Replacing the long-range repulsion in an acyclic C₁₂H₁₄ hydrocarbon by a short-range lower bound

The molecule is C₁₂H₁₄, with the SMILES C=CC=CC(=C)C=CC(=C)C=C. Its 12 carbons, numbered in that order, have one π orbital each, and the 11 bonds are 1–2–3–4–5–6, 7–8–9–10, 11–12, 5–7 and 9–11. The Hamiltonian is H = −Σ tᵢⱼhᵢⱼ + U Σ nᵢ↑nᵢ↓ + Σ Vᵢⱼ(nᵢ − 1)(nⱼ − 1), where hᵢⱼ = Σσ (c†ᵢσ cⱼσ + h.c.) hops along a bond. The hopping tᵢⱼ is 2.2 eV on 2–3, 4–5, 5–7, 8–9 and 9–11, and 2.6 eV on the other bonds, with U = 11.26 eV. The geometry is idealized as flat, with bonds of 1.4 Å and 120° angles; 1–2–3–4, 2–3–4–5, 3–4–5–7, 4–5–7–8, 5–7–8–9, 7–8–9–11 and 8–9–11–12 are trans. The last sum has each pair of atoms once. At r Å apart, Vᵢⱼ is Ohno's form U/√(1 + (Ur/14.4)²) rounded to 0.01 eV, which at the shortest distances gives 7.59 eV at 1.40 Å, 5.25 eV at 2.425 Å and 4.68 eV at 2.80 Å.

E₀ is the lowest energy of this finite Pariser–Parr–Pople model with 12 π electrons. How much of the repulsion can a short-range model keep, while staying below it as an operator?

Bounds are rounded outwards (lower ones down, upper ones up), and the uniform repulsion W is rounded down. Errors come from the printed numbers.

Up to one-body terms the repulsion is ½Σᵢⱼ Vᵢⱼnᵢnⱼ, with Vᵢᵢ = U. Some of its rows are:
atom 1: 11.26, 7.59, 5.25, 3.67, 2.87, 2.77, 2.31, 1.95, 1.67, 1.63, 1.47, 1.31
atom 2: 7.59, 11.26, 7.59, 5.25, 3.67, 3.28, 2.87, 2.31, 1.95, 1.92, 1.67, 1.47
atom 3: 5.25, 7.59, 11.26, 7.59, 5.25, 4.68, 3.67, 2.87, 2.31, 2.20, 1.95, 1.67
atom 4: 3.67, 5.25, 7.59, 11.26, 7.59, 5.25, 5.25, 3.67, 2.87, 2.77, 2.31, 1.95
atom 5: 2.87, 3.67, 5.25, 7.59, 11.26, 7.59, 7.59, 5.25, 3.67, 3.28, 2.87, 2.31
atom 6: 2.77, 3.28, 4.68, 5.25, 7.59, 11.26, 5.25, 4.68, 3.28, 2.77, 2.77, 2.20

Put xᵢ = nᵢ − 1, so that Σxᵢ = 0; all eigenvalues below are on such neutral vectors. If V − W is positive semidefinite on them, dropping ½x·(V − W)x can only lower the energy. This is Onsager's argument, and it leaves the repulsion W and a one-body potential. The simpler model's ground state, tried in the full H, also gives an upper bound. A uniform on-site W can be as large as V's least eigenvalue, 1.903 eV, whose charge pattern is (0.01, −0.04, 0.14, −0.25, 0.48, −0.23, −0.39, 0.39, −0.47, 0.23, 0.23, −0.10). With W = 1.9 eV, the dropped term's mean in H's numerical ground state is spread over V's eigenvectors as follows.

eigenvalue v | ⟨x²⟩ along it | ½(v − 1.9)⟨x²⟩
1.903 | 0.7356 | 0.001
2.139 | 0.6613 | 0.079
2.579 | 0.6265 | 0.213
3.136 | 0.5885 | 0.364
3.927 | 0.5387 | 0.546
5.116 | 0.5040 | 0.810
5.931 | 0.2442 | 0.492
7.014 | 0.1901 | 0.486
8.911 | 0.1025 | 0.359
14.987 | 0.0703 | 0.460
23.950 | 0.0242 | 0.267

A small semidefinite program then chooses, for each of three ranges, a W that is positive semidefinite on neutral vectors and makes that mean nearly least, and V − W ⪰ 0 is checked exactly after rounding. The longest-ranged W is not shown. The table has each entry where some W isn't 0.

atom or pair | V | W on-site | W up to one bond
1 | 11.26 | 5.56 | 6.23
2 | 11.26 | 0.85 | 4.68
3 | 11.26 | 2.11 | 3.45
4 | 11.26 | 2.99 | 3.17
5 | 11.26 | 0.14 | 4.44
6 | 11.26 | 3.94 | 5.83
7 | 11.26 | 2.36 | 3.48
8 | 11.26 | 2.47 | 2.98
9 | 11.26 | 0.14 | 4.41
10 | 11.26 | 4.18 | 5.87
11 | 11.26 | 2.32 | 4.53
12 | 11.26 | 3.62 | 5.99
1–2 | 7.59 | 0 | 2.07
2–3 | 7.59 | 0 | 0.98
3–4 | 7.59 | 0 | 0.54
4–5 | 7.59 | 0 | 1.11
5–6 | 7.59 | 0 | 1.70
5–7 | 7.59 | 0 | 1.22
7–8 | 7.59 | 0 | 0.52
8–9 | 7.59 | 0 | 1.15
9–10 | 7.59 | 0 | 1.63
9–11 | 7.59 | 0 | 1.40
11–12 | 7.59 | 0 | 1.96

Each interacting model's energy is certified by Barta's inequality in Lieb's cone of spin-reflection-positive states, in about 13 s. The best determinant found gives −23.686 eV, which is 1.899 eV above the last row's upper bound. Errors are measured from that bound, as shares of this correlation energy.

W | largest eigenvalue of V − W | dropped term's mean in H's state | Σ⟨nᵢ↑nᵢ↓⟩ in the simpler model | E₀ ≥ | E₀ ≤ | lower bound's error
none (Hartree) | 23.95 | 8.149 | 3.00 | −35.640 | −23.448 | 529%
uniform on-site | 22.05 | 4.077 | 2.57 | −30.345 | −24.725 | 251%
on-site | 21.61 | 2.857 | 2.39 | −28.912 | −24.985 | 175%
up to one bond | 17.01 | 1.285 | 2.27 | −26.991 | −25.443 | 74%
up to two bonds | 12.62 | 0.540 | 2.19 | −26.164 | −25.539 | 30%
all of V | 0.00 | 0.000 | 2.14 | −25.586 | −25.585 | –

Cutting V off in the fluctuations x, while keeping the one-body potential, isn't safe. Taking U alone or U and the bonds' Vᵢⱼ as W leaves least eigenvalues of −9.36 and −10.56 eV in V − W, and gives energies of about −14.707 and −29.425 eV, the first of which is above E₀.